Relaxation rate of a kinetically constrained spin chain

In equilibrium the sites of an infinite chain independently hold 0 or 1, with probabilities 1/2 and 1/2. Site i is redrawn at rate 1 in the surroundings 0·00, 0·01, 0·11, 1·11 and at rate 2 in the surroundings 1·10 (the dot is site i), and is frozen otherwise. Bound the generator's gap Δ.

All bounds are rounded outwards (lower ones down, upper ones up). The percentage width comes from the printed bounds, as does the percentage after “at least”, which is rounded down.

Minus the generator is H = Σhᵢ, where hᵢ = g(1 − average over site i), and the rate g depends on the context, which is written with a dot for that site. A site with 11 on its right is always mobile, so that string can spread to free any site, and only constants are invariant.

On 2 free sites (in parentheses) between fixed ones, the nonzero blocks of H are
0(00,01,10)00 (and 1 more with this spectrum): [[2,−1,−1], [−1,1,0], [−1,0,1]]/2, eigenvalues 0, 1/2, 3/2
0(00,01,10,11)10: [[1,0,−1,0], [0,1,0,−1], [−1,0,3,−2], [0,−1,−2,3]]/2, characteristic polynomial x(x − 1)(x² − 3x + 1), eigenvalues 0, (3 − √5)/2, 1, (3 + √5)/2
0(00,01,10,11)11: [[2,−1,−1,0], [−1,2,0,−1], [−1,0,2,−1], [0,−1,−1,2]]/2, eigenvalues 0, 1 (×2), 2
1(00,01,11)00 (and 2 more with this spectrum): [[1,−1,0], [−1,3,−2], [0,−2,2]]/2, characteristic polynomial x(2x² − 6x + 3), eigenvalues 0, (3 − √3)/2, (3 + √3)/2
1(00,01,10,11)11: [[1,−1,0,0], [−1,2,0,−1], [0,0,1,−1], [0,−1,−1,2]]/2, characteristic polynomial x(x − 1)(2x² − 4x + 1), eigenvalues 0, (2 − √2)/2, 1, (2 + √2)/2

On 3 free sites, the slowest blocks of H are
0(000,001,010,011,100,101,110,111)10: [[2,0,−1,0,−1,0,0,0], [0,2,0,−1,0,−1,0,0], [−1,0,3,−2,0,0,0,0], [0,−1,−2,4,0,0,0,−1], [−1,0,0,0,1,0,0,0], [0,−1,0,0,0,2,0,−1], [0,0,0,0,0,0,2,−2], [0,0,0,−1,0,−1,−2,4]]/2, characteristic polynomial x(16x⁷ − 160x⁶ + 628x⁵ − 1240x⁴ + 1312x³ − 728x² + 189x − 16), eigenvalues 0, 0.154, 0.543, 0.726, 1.32, …
1(000,001,010,011,100,101,110,111)11: [[2,−1,−1,0,0,0,0,0], [−1,2,0,−1,0,0,0,0], [−1,0,4,−1,0,0,−2,0], [0,−1,−1,3,0,0,0,−1], [0,0,0,0,1,−1,0,0], [0,0,0,0,−1,2,0,−1], [0,0,−2,0,0,0,3,−1], [0,0,0,−1,0,−1,−1,3]]/2, characteristic polynomial x(x − 1)(x − 2)(16x⁵ − 112x⁴ + 272x³ − 280x² + 115x − 13), eigenvalues 0, 0.177, 0.651, 1, 1.26, …

Upper bounds. A test function Σₓe^(ikx)uₓ gives Δ ≤ f/S, its Dirichlet form over its variance, per site. Below, [w] is 1 where the string w occurs and 0 elsewhere. For u = [100] at k = π, f sums probability × rate × |change|² over one direction of each move that contributes: 00(1→0)00 1/32 × 1/2 × 1; 10(1→0)01 1/32 × 1/2 × 1; 10(1→0)11 1/32 × 1/2 × 1. S is the Fourier sum of the covariances at all distances. The best few distinct bounds from each length of string, with k the best multiple of π/2 or π/3 for each u:
u | mean | covariance at distance 0, 1, … | k | S | f | Δ ≤
[0] | 1/2 | 1/4 | 0 | 1/4 | 3/16 | 3/4
[00] | 1/4 | 3/16, 1/16 | π | 1/16 | 1/32 | 1/2
[01] | 1/4 | 3/16, −1/16 | π | 5/16 | 9/32 | 9/10
[000] | 1/8 | 7/64, 3/64, 1/64 | π | 3/64 | 3/64 | 1
[100] | 1/8 | 7/64, −1/64, −1/64 | π | 7/64 | 3/64 | 3/7
[0110] | 1/16 | 15/256, −1/256, −1/256, 1/256 | π/2 | 17/256 | 7/128 | 14/17
[01100] | 1/32 | 31/1024, −1/1024, −1/1024, −1/1024, … | π/3 | 1/32 | 27/1024 | 27/32
[100110] | 1/64 | 63/4096, −1/4096, −1/4096, −1/4096, … | π | 73/4096 | 9/512 | 72/73
Optimizing u on 2, 3, 7, 9 sites (2, 4, 64, 256 parameters, 0.3 s) gives Δ ≤ 0.346, 0.157, 0.0965, 0.0947 at k = π.

Lower bounds. Let εₘ be the least nonzero level of m consecutive terms with the worst fixed boundary. Terms more than 2 apart commute, so their products are ≥ 0, and ‖h‖ ≤ 2. Squaring the block and adding its translates, as Knabe did, then gives Δ ≥ (mεₘ − 2² × 2)/(m − 2), which no length below makes positive. More flexibly, a semidefinite program makes Σᵢⱼhᵢhⱼ/(m − |i − j|) − γΣhᵢ/m + Y⊗1 − 1⊗Y ≥ 0 on the block, where Y acts on the excited states of m − 1 terms, within each class of strings that they connect. Over all translates Y cancels and only distant products are missing, so H² ≥ γH and Δ ≥ γ.
m | largest matrix | εₘ ≥ | that boundary | unknowns in Y | γ | seconds
3 | 8 | 0.1543 | 0…10 | 33 | fails (≈ −0.32) | 0.03
4 | 16 | 0.0658 | 0…00 | 171 | fails (≈ −0.13) | 0.04
5 | 32 | 0.0260 | 1…00 | 835 | fails (≈ −0.013) | 0.3
6 | 64 | 0.0326 | 1…00 | 3968 | 0.0816 | 14
7 | 128 | 0.0394 | 1…00 | – | not run | 0.08
8 | 256 | 0.0439 | 1…00 | – | not run | 0.3

What mattered at m = 6. Each version of that inequality is limited by a worst block state (uncertified), whose products at distance 0, 1, … add up to about the best γ, in units of its energy. With Y = 0 it has 3, 20, 26, 26, 21, 4% of its energy on successive terms (averaged over degenerate states), whereas Y forces equal shares.
version | % of its energy in the leading contexts | products by distance | γ
Y = 0 | 1·10: 35, 0·11: 32, 0·01: 16, 0·00: 11, the rest: 6 | 1.346, −0.987, −0.732, 0.043, 0.009, 0.001 | none
no products beyond distance 2 | 1·10: 23, 0·11: 23, 1·11: 21, 0·01: 17, the rest: 16 | 1.234, −0.928, −0.383 | none
full | 0·11: 23, 1·10: 22, 1·11: 22, 0·00: 17, the rest: 16 | 1.2240, −0.9170, −0.3334, 0.0630, 0.0351, 0.0099 | 0.0816

So 0.0816 ≤ Δ ≤ 0.0947, a width of 14% of the upper bound. The level ε₈ ≤ 0.0440, with 1, 6, 10, 17, 27, 21, 14, 4% of its energy on successive terms (averaged over its degenerate states), lies at least 46% below Δ: the ends put it inside the bulk gap.